A lower bound worked in full for oxygen difluoride (OF₂) with O–F at 1.7 Å, (4e, 4o)

The model geometry is C2v, with these bond lengths in Å: each O–F 1.38. Angle: F1–O–F2 104°. From there O–F1 and O–F2 are set to 1.7 Å, the pieces moving rigidly. H is the Coulomb Hamiltonian of 4 electrons in the 4 natural orbitals of a ¹A₁ CASSCF/def2-SVP solution, with 11 inner orbitals (5 a₁, 1 a₂, 2 b₁, 3 b₂) kept full.

Orbitals (C2v labels; main atomic weights):
1 (b₂): σ(O–F); F 2p 56%, O 2p 43%
2 (a₁): σ(O–F); F 2p 50%, O 2p 49%
3 (a₁): σ*(O–F); O 2p 49%, F 2p 47%
4 (b₂): σ*(O–F); O 2p 54%, F 2p 44%

With E_pq = Σ_σ a†_pσ a_qσ, and leaving out the constant energy of the nuclei and inner orbitals, H = Σ h_pq E_pq + ½ Σ (pq|rs)(E_pq E_rs − δ_qr E_ps). The integrals below, rounded to whole millihartrees (mEh), define this finite model, whose lower bounds say nothing about the continuum. Those not related to them by permutation symmetry are zero.
h₁₁ = −1992, h₂₂ = −1962, h₃₃ = −1790, h₄₄ = −1767, h₁₄ = 195, h₂₃ = 192
(11|11) = 497, (22|22) = 499, (33|33) = 575, (44|44) = 581, (11|22) = 478, (11|33) = 506, (11|44) = 526, (22|33) = 526, (22|44) = 510, (33|44) = 546
(12|12) = 116, (13|13) = 105, (14|14) = 194, (23|23) = 193, (24|24) = 98, (34|34) = 120
(11|14) = −42, (11|23) = −23, (12|13) = 90, (12|24) = 85, (12|34) = 115, (13|24) = 99, (13|34) = 88, (14|22) = −42, (14|23) = 172, (14|33) = −50, (14|44) = −88, (22|23) = −61, (23|33) = −73, (23|44) = −62, (24|34) = 84

Enclose its lowest singlet energy E by a trial state and a certificate short enough to check.

Energy bounds are rounded outwards (lower ones down, upper ones up), and floors on eigenvalues and the certificate's constant are rounded down. Gaps come from the printed energies.

The determinant Φ with occupations |2200⟩ has E₀ = 2h₁₁ + 2h₂₂ + (11|11) + (22|22) + 4(11|22) − 2(12|12) = −5232. These orthogonal functions have its spin:
E₃₂²Φ/2, with coupling to Φ (23|23) = 193, lies −2h₂₂ + 2h₃₃ − (22|22) + (33|33) − 4(11|22) + 4(11|33) + 2(12|12) − 2(13|13) = 554 above it
E₄₁²Φ/2, with coupling to Φ (14|14) = 194, lies −2h₁₁ + 2h₄₄ − (11|11) + (44|44) − 4(11|22) + 4(22|44) + 2(12|12) − 2(24|24) = 698 above it
E₃₁E₄₂Φ, with squared norm 4 and coupling to Φ 4(13|24) − 2(14|23) = 52
E₃₁²E₄₂²Φ/4, with coupling to Φ 0
On Φ and these, H − E₀ has the lower triangle [0; 193, 554; 194, 0, 698; 52, −574, −574, 2818; 0, 194, 193, 52, 1218]. The coefficients 1, −0.42, −0.35, −0.15, 0.11 give E ≤ −5232 − 219.2432/1.401 ≤ −5388.49. Full CI, which is numerically exact, gives E ≤ −5463.826, so the correlation energy E₀ − E is 231.826 mEh.

On 4 electrons, H is a sum over pairs of K = (h + h′)/3 + v, where h and h′ act on the pair's two electrons and v is their repulsion. A singlet has on average 3 singlet and 3 triplet pairs. Each costs at least K's lowest eigenvalue for its spin (the D condition). The normalized pair 11 has 2×(−1992)/3 + 497 = −831.0, and 12 has (−1992 − 1962)/3 + 478 ± 116. Here are K's blocks, as rounded lower triangles, each with a floor on its eigenvalues that was proved by exact elimination.
Singlet 11, 14, 22, 23, 33, 44: [−831.0; 32.5, −533.0; 116.0, 120.2, −809.0; 127.3, 214.0, 4.2, −531.7; 105.0, 124.5, 193.0, −12.7, −618.3; 194.0, −32.5, 98.0, 118.8, 120.0, −597.0] ≥ −988.3
Singlet 12, 13, 24, 34: [−724.0; 131.0, −649.7; 108.0, 287.0, −635.0; 271.0, 103.0, 86.0, −519.7] ≥ −934.8
Triplet 12, 13, 24, 34: [−956.0; −49.0, −859.7; 62.0, −57.0, −831.0; −73.0, 73.0, −82.0, −759.7] ≥ −991.9
Triplet 14, 23: [−921.0; 16.0, −917.7] ≥ −935.5
So E ≥ −3×988.3 − 3×991.9 = −5940.6, a gap of 206% of the correlation energy.

Holes give the Q condition. The full shell has the Fock elements F₁₁ = −1992 + 497 + 2×478 − 116 + 2×506 − 105 + 2×526 − 194 = 1110, F₂₂ = −1962 + 499 + 2×478 − 116 + 2×526 − 193 + 2×510 − 98 = 1158, F₃₃ = −1790 + 575 + 2×506 − 105 + 2×526 − 193 + 2×546 − 120 = 1523, F₄₄ = −1767 + 581 + 2×526 − 194 + 2×510 − 98 + 2×546 − 120 = 1566, F₁₄ = −292 and F₂₃ = −286, and the energy tr(h + F) = −2154. Its 4 holes have −F for h and the same repulsion, and form 3 singlet and 3 triplet pairs.
Singlet 11, 14, 22, 23, 33, 44: [−243.0; 78.3, −172.0; 116.0, 120.2, −273.0; 127.3, 214.0, 48.6, −174.7; 105.0, 124.5, 193.0, 31.6, −440.3; 194.0, 13.2, 98.0, 118.8, 120.0, −463.0] ≥ −632.3
Singlet 12, 13, 24, 34: [−162.0; 162.3, −266.7; 140.3, 287.0, −300.0; 271.0, 135.3, 117.3, −363.7] ≥ −571.3
Triplet 12, 13, 24, 34: [−394.0; −17.7, −476.7; 29.7, −57.0, −496.0; −73.0, 40.7, −50.7, −603.7] ≥ −640.4
Triplet 14, 23: [−560.0; 16.0, −560.7] ≥ −576.4
So E ≥ −2154 − 3×632.3 − 3×640.4 = −5972.1, a gap of 219%.

Subtracting squares first does better. Let γ_pq = ⟨E_pq⟩ and Γ_pq,rs = Σ_στ ⟨a†_pσ a†_qτ a_sτ a_rσ⟩ = Γ_qp,sr = Γ_rs,pq in a real state, so that ⟨H⟩ = Σ h_pq γ_pq + ½ Σ (pr|qs) Γ_pq,rs. ‖B‖² is ⟨B†B⟩ summed over any spin components, and P†_pq = a†_p↑a†_q↓ + a†_q↑a†_p↓ (one term if p = q).
s₁ = ‖P†₁₃ + 0.98P†₁₂ + 0.85P†₂₄ + 0.44P†₃₄‖² = 5.753 − 1.9604γ₁₁ − 1.6829γ₂₂ − 1.1936γ₃₃ − 0.9161γ₄₄ − 2.546γ₁₄ − 2.708γ₂₃ + 0.9604Γ₁₂,₁₂ + 0.9604Γ₁₂,₂₁ + Γ₁₃,₁₃ + Γ₁₃,₃₁ + 0.7225Γ₂₄,₂₄ + 0.7225Γ₂₄,₄₂ + 0.1936Γ₃₄,₃₄ + 0.1936Γ₃₄,₄₃ + 1.96Γ₁₂,₁₃ + 1.666Γ₁₂,₂₄ + 1.96Γ₁₂,₃₁ + 0.8624Γ₁₂,₃₄ + 1.666Γ₁₂,₄₂ + 0.8624Γ₁₂,₄₃ + 1.7Γ₁₃,₂₄ + 0.88Γ₁₃,₃₄ + 1.7Γ₁₃,₄₂ + 0.88Γ₁₃,₄₃ + 0.748Γ₂₄,₃₄ + 0.748Γ₂₄,₄₃
s₂ = ‖E₂₃ + 0.98E₁₄ + 0.55E₃₂ + 0.53E₄₁‖² = 0.2809γ₁₁ + 0.3025γ₂₂ + γ₃₃ + 0.9604γ₄₄ + 1.2413Γ₁₄,₄₁ + 1.3025Γ₂₃,₃₂ + 1.0388Γ₁₁,₄₄ + 2.138Γ₁₂,₄₃ + 2.543Γ₁₃,₄₂ + 1.1Γ₂₂,₃₃
s₃ = ‖P†₁₁ + 0.73P†₂₂ + 0.37P†₄₄ + 0.35P†₃₃‖² = 1.7923 − γ₁₁ − 0.5329γ₂₂ − 0.1225γ₃₃ − 0.1369γ₄₄ + 0.5Γ₁₁,₁₁ + 0.26645Γ₂₂,₂₂ + 0.06125Γ₃₃,₃₃ + 0.06845Γ₄₄,₄₄ + 0.73Γ₁₁,₂₂ + 0.35Γ₁₁,₃₃ + 0.37Γ₁₁,₄₄ + 0.2555Γ₂₂,₃₃ + 0.2701Γ₂₂,₄₄ + 0.1295Γ₃₃,₄₄
s₄ = ‖P†₁₁ + 0.93P†₂₃ + 0.82P†₁₄ + 0.23P†₄₄‖² = 4.1275 − 1.6724γ₁₁ − 0.8649γ₂₂ − 0.8649γ₃₃ − 0.7253γ₄₄ − 2.0172γ₁₄ + 0.5Γ₁₁,₁₁ + 0.6724Γ₁₄,₁₄ + 0.6724Γ₁₄,₄₁ + 0.8649Γ₂₃,₂₃ + 0.8649Γ₂₃,₃₂ + 0.02645Γ₄₄,₄₄ + 1.64Γ₁₁,₁₄ + 1.86Γ₁₁,₂₃ + 0.23Γ₁₁,₄₄ + 1.5252Γ₁₄,₂₃ + 1.5252Γ₁₄,₃₂ + 0.3772Γ₁₄,₄₄ + 0.4278Γ₂₃,₄₄
s₅ = ‖P†₁₄ + 0.92P†₂₂ + 0.78P†₂₃ + 0.22P†₃₃‖² = 4.1116 − γ₁₁ − 1.4548γ₂₂ − 0.6568γ₃₃ − γ₄₄ − 1.7784γ₂₃ + Γ₁₄,₁₄ + Γ₁₄,₄₁ + 0.4232Γ₂₂,₂₂ + 0.6084Γ₂₃,₂₃ + 0.6084Γ₂₃,₃₂ + 0.0242Γ₃₃,₃₃ + 1.84Γ₁₄,₂₂ + 1.56Γ₁₄,₂₃ + 1.56Γ₁₄,₃₂ + 0.44Γ₁₄,₃₃ + 1.4352Γ₂₂,₂₃ + 0.2024Γ₂₂,₃₃ + 0.3432Γ₂₃,₃₃
s₆ = ‖E₁₂ + 0.92E₄₃ + 0.84E₂₄ + 0.29E₃₄‖² = γ₂₂ + 0.8464γ₃₃ + 0.7897γ₄₄ + Γ₁₂,₂₁ + 0.7056Γ₂₄,₄₂ + 0.9305Γ₃₄,₄₃ + 1.84Γ₁₃,₂₄ + 1.68Γ₁₄,₂₂ + 0.58Γ₁₄,₂₃ + 1.5456Γ₂₃,₄₄ + 0.4872Γ₂₄,₄₃ + 0.5336Γ₃₃,₄₄
s₇ = ‖E₂₄ + 0.61E₃₄ + 0.18E₃₁ + 0.15E₄₂‖² = 0.0324γ₁₁ + 0.0225γ₂₂ + 1.3721γ₄₄ + 0.2196γ₁₄ + 0.0324Γ₁₃,₃₁ + 1.0225Γ₂₄,₄₂ + 0.3721Γ₃₄,₄₃ + 0.36Γ₁₂,₃₄ + 0.2196Γ₁₃,₃₄ + 0.054Γ₁₄,₃₂ + 0.3Γ₂₂,₄₄ + 0.183Γ₂₃,₄₄ + 1.22Γ₂₄,₄₃
s₈ = ‖P†₁₃ − 0.89P†₁₂ − 0.34P†₃₄ + 0.03P†₂₄‖² = 3.8172 − 1.7921γ₁₁ − 0.793γ₂₂ − 1.1156γ₃₃ − 0.1165γ₄₄ + 0.7334γ₁₄ + 1.8004γ₂₃ + 0.7921Γ₁₂,₁₂ + 0.7921Γ₁₂,₂₁ + Γ₁₃,₁₃ + Γ₁₃,₃₁ + 0.0009Γ₂₄,₂₄ + 0.0009Γ₂₄,₄₂ + 0.1156Γ₃₄,₃₄ + 0.1156Γ₃₄,₄₃ − 1.78Γ₁₂,₁₃ − 0.0534Γ₁₂,₂₄ − 1.78Γ₁₂,₃₁ + 0.6052Γ₁₂,₃₄ − 0.0534Γ₁₂,₄₂ + 0.6052Γ₁₂,₄₃ + 0.06Γ₁₃,₂₄ − 0.68Γ₁₃,₃₄ + 0.06Γ₁₃,₄₂ − 0.68Γ₁₃,₄₃ − 0.0204Γ₂₄,₃₄ − 0.0204Γ₂₄,₄₃
s₉ = ‖E₂₃ − 0.99E₁₄ − 0.21E₃₂ + 0.15E₄₁‖² = 0.0225γ₁₁ + 0.0441γ₂₂ + γ₃₃ + 0.9801γ₄₄ + 1.0026Γ₁₄,₄₁ + 1.0441Γ₂₃,₃₂ − 0.297Γ₁₁,₄₄ + 0.7158Γ₁₂,₄₃ − 2.043Γ₁₃,₄₂ − 0.42Γ₂₂,₃₃

In ⟨H⟩ − 95.4s₁ − 76.4s₂ − 122.1s₃ − 76s₄ − 48s₅ − 17s₆ − 55s₇ − 25.7s₈ − 3s₉, these coefficients change:
constant: −5.753×95.4 − 1.7923×122.1 − 4.1275×76 − 4.1116×48 − 3.8172×25.7 ≥ −1376.83
γ₁₁: −1992 + 1.9604×95.4 − 0.2809×76.4 + 122.1 + 1.6724×76 + 48 − 0.0324×55 + 1.7921×25.7 − 0.0225×3 ≈ −1485.03
γ₂₂: −1962 + 1.6829×95.4 − 0.3025×76.4 + 0.5329×122.1 + 0.8649×76 + 1.4548×48 − 17 − 0.0225×55 + 0.793×25.7 − 0.0441×3 ≈ −1621.92
γ₃₃: −1790 + 1.1936×95.4 − 76.4 + 0.1225×122.1 + 0.8649×76 + 0.6568×48 − 0.8464×17 + 1.1156×25.7 − 3 ≈ −1629.03
γ₄₄: −1767 + 0.9161×95.4 − 0.9604×76.4 + 0.1369×122.1 + 0.7253×76 + 48 − 0.7897×17 − 1.3721×55 + 0.1165×25.7 − 0.9801×3 ≈ −1721.98
γ₁₄: 390 + 2.546×95.4 + 2.0172×76 − 0.2196×55 − 0.7334×25.7 ≈ 755.27
γ₂₃: 384 + 2.708×95.4 + 1.7784×48 − 1.8004×25.7 ≈ 681.44
Γ₁₁,₁₁: 248.5 − 0.5×122.1 − 0.5×76 = 149.45
Γ₁₂,₁₂: 478 − 0.9604×95.4 − 0.7921×25.7 ≈ 366.02
Γ₁₂,₂₁: 116 − 0.9604×95.4 − 17 − 0.7921×25.7 ≈ −12.98
Γ₁₃,₁₃: 506 − 95.4 − 25.7 = 384.9
Γ₁₃,₃₁: 105 − 95.4 − 0.0324×55 − 25.7 ≈ −17.88
Γ₁₄,₁₄: 526 − 0.6724×76 − 48 ≈ 426.9
Γ₁₄,₄₁: 194 − 1.2413×76.4 − 0.6724×76 − 48 − 1.0026×3 ≈ −2.95
Γ₂₂,₂₂: 249.5 − 0.26645×122.1 − 0.4232×48 ≈ 196.65
Γ₂₃,₂₃: 526 − 0.8649×76 − 0.6084×48 ≈ 431.06
Γ₂₃,₃₂: 193 − 1.3025×76.4 − 0.8649×76 − 0.6084×48 − 1.0441×3 ≈ −4.58
Γ₂₄,₂₄: 510 − 0.7225×95.4 − 0.0009×25.7 ≈ 441.05
Γ₂₄,₄₂: 98 − 0.7225×95.4 − 0.7056×17 − 1.0225×55 − 0.0009×25.7 ≈ −39.18
Γ₃₃,₃₃: 287.5 − 0.06125×122.1 − 0.0242×48 ≈ 278.86
Γ₃₄,₃₄: 546 − 0.1936×95.4 − 0.1156×25.7 ≈ 524.56
Γ₃₄,₄₃: 120 − 0.1936×95.4 − 0.9305×17 − 0.3721×55 − 0.1156×25.7 ≈ 62.28
Γ₄₄,₄₄: 290.5 − 0.06845×122.1 − 0.02645×76 ≈ 280.13
Γ₁₁,₁₄: −84 − 1.64×76 = −208.64
Γ₁₁,₂₂: 116 − 0.73×122.1 ≈ 26.87
Γ₁₁,₂₃: 180 − 1.86×76 = 38.64
Γ₁₁,₃₃: 105 − 0.35×122.1 ≈ 62.27
Γ₁₁,₄₄: 194 − 1.0388×76.4 − 0.37×122.1 − 0.23×76 + 0.297×3 ≈ 52.87
Γ₁₂,₁₃: −46 − 1.96×95.4 + 1.78×25.7 ≈ −187.24
Γ₁₂,₂₄: 170 − 1.666×95.4 + 0.0534×25.7 ≈ 12.44
Γ₁₂,₃₁: 180 − 1.96×95.4 + 1.78×25.7 ≈ 38.76
Γ₁₂,₃₄: 198 − 0.8624×95.4 − 0.36×55 − 0.6052×25.7 ≈ 80.37
Γ₁₂,₄₂: −84 − 1.666×95.4 + 0.0534×25.7 ≈ −241.56
Γ₁₂,₄₃: 344 − 0.8624×95.4 − 2.138×76.4 − 0.6052×25.7 − 0.7158×3 ≈ 80.68
Γ₁₃,₂₄: 230 − 1.7×95.4 − 1.84×17 − 0.06×25.7 ≈ 35
Γ₁₃,₃₄: 176 − 0.88×95.4 − 0.2196×55 + 0.68×25.7 ≈ 97.45
Γ₁₃,₄₂: 344 − 1.7×95.4 − 2.543×76.4 − 0.06×25.7 + 2.043×3 ≈ −7.88
Γ₁₃,₄₃: −100 − 0.88×95.4 + 0.68×25.7 ≈ −166.48
Γ₁₄,₂₂: 170 − 1.84×48 − 1.68×17 = 53.12
Γ₁₄,₂₃: 230 − 1.5252×76 − 1.56×48 − 0.58×17 ≈ 29.34
Γ₁₄,₃₂: 198 − 1.5252×76 − 1.56×48 − 0.054×55 ≈ 4.23
Γ₁₄,₃₃: 176 − 0.44×48 = 154.88
Γ₁₄,₄₄: −176 − 0.3772×76 ≈ −204.67
Γ₂₂,₂₃: −122 − 1.4352×48 ≈ −190.89
Γ₂₂,₃₃: 193 − 1.1×76.4 − 0.2555×122.1 − 0.2024×48 + 0.42×3 ≈ 69.31
Γ₂₂,₄₄: 98 − 0.2701×122.1 − 0.3×55 ≈ 48.52
Γ₂₃,₃₃: −146 − 0.3432×48 ≈ −162.47
Γ₂₃,₄₄: 168 − 0.4278×76 − 1.5456×17 − 0.183×55 ≈ 99.15
Γ₂₄,₃₄: −124 − 0.748×95.4 + 0.0204×25.7 ≈ −194.83
Γ₂₄,₄₃: 168 − 0.748×95.4 − 0.4872×17 − 1.22×55 + 0.0204×25.7 ≈ 21.78
Γ₃₃,₄₄: 120 − 0.1295×122.1 − 0.5336×17 ≈ 95.12
Sharing each, unrounded, among its equal moments gives new integrals, and a new K.
Singlet 11, 14, 22, 23, 33, 44: [−691.12; 30.49, −645.05; 26.87, 37.56, −687.98; 27.32, 16.79, 25.64, −657.17; 62.27, 109.52, 69.31, 45.73, −528.30; 52.87, 33.30, 48.52, 70.11, 95.12, −587.72] ≥ −717.43
Singlet 12, 13, 24, 34: [−682.61; 39.33, −671.00; 11.31, 13.56, −712.77; 80.53, 91.36, 27.05, −530.17] ≥ −717.42
Triplet 12, 13, 24, 34: [−656.65; 0.57, −635.24; 1.12, 21.44, −634.40; −0.15, 6.08, 5.26, −654.72] ≥ −656.91
Triplet 14, 23: [−639.16; 12.56, −648.01] ≥ −656.91
So E ≥ −1376.83 − 3×717.43 − 3×656.91 = −5499.85, a gap of 16%, and with the short trial state −5499.85 ≤ E ≤ −5388.49.

What each square buys, with the weights optimized afresh each time:
square | E ≥ with those up to it | E ≥ with all but it
s₁ | −5780 | −5738
s₂ | −5696 | −5709
s₃ | −5621.3 | −5629.7
s₄ | −5573.5 | −5600.7
s₅ | −5562.0 | −5557.8
s₆ | −5539.6 | −5529.4
s₇ | −5534.6 | −5535.6
s₈ | −5502.5 | −5533.7
s₉ | −5499.7 | −5502.5

A semidefinite program over all squares of aa, a†a† and a†a (DQG) certifies −5469.97 (a gap of 2.7%, in 0.07 s). Adding T1 and T2′, the sums of two squares of cubic operators whose three-electron terms cancel, gives −5464.225 (a gap of 0.17%, in 0.2 s).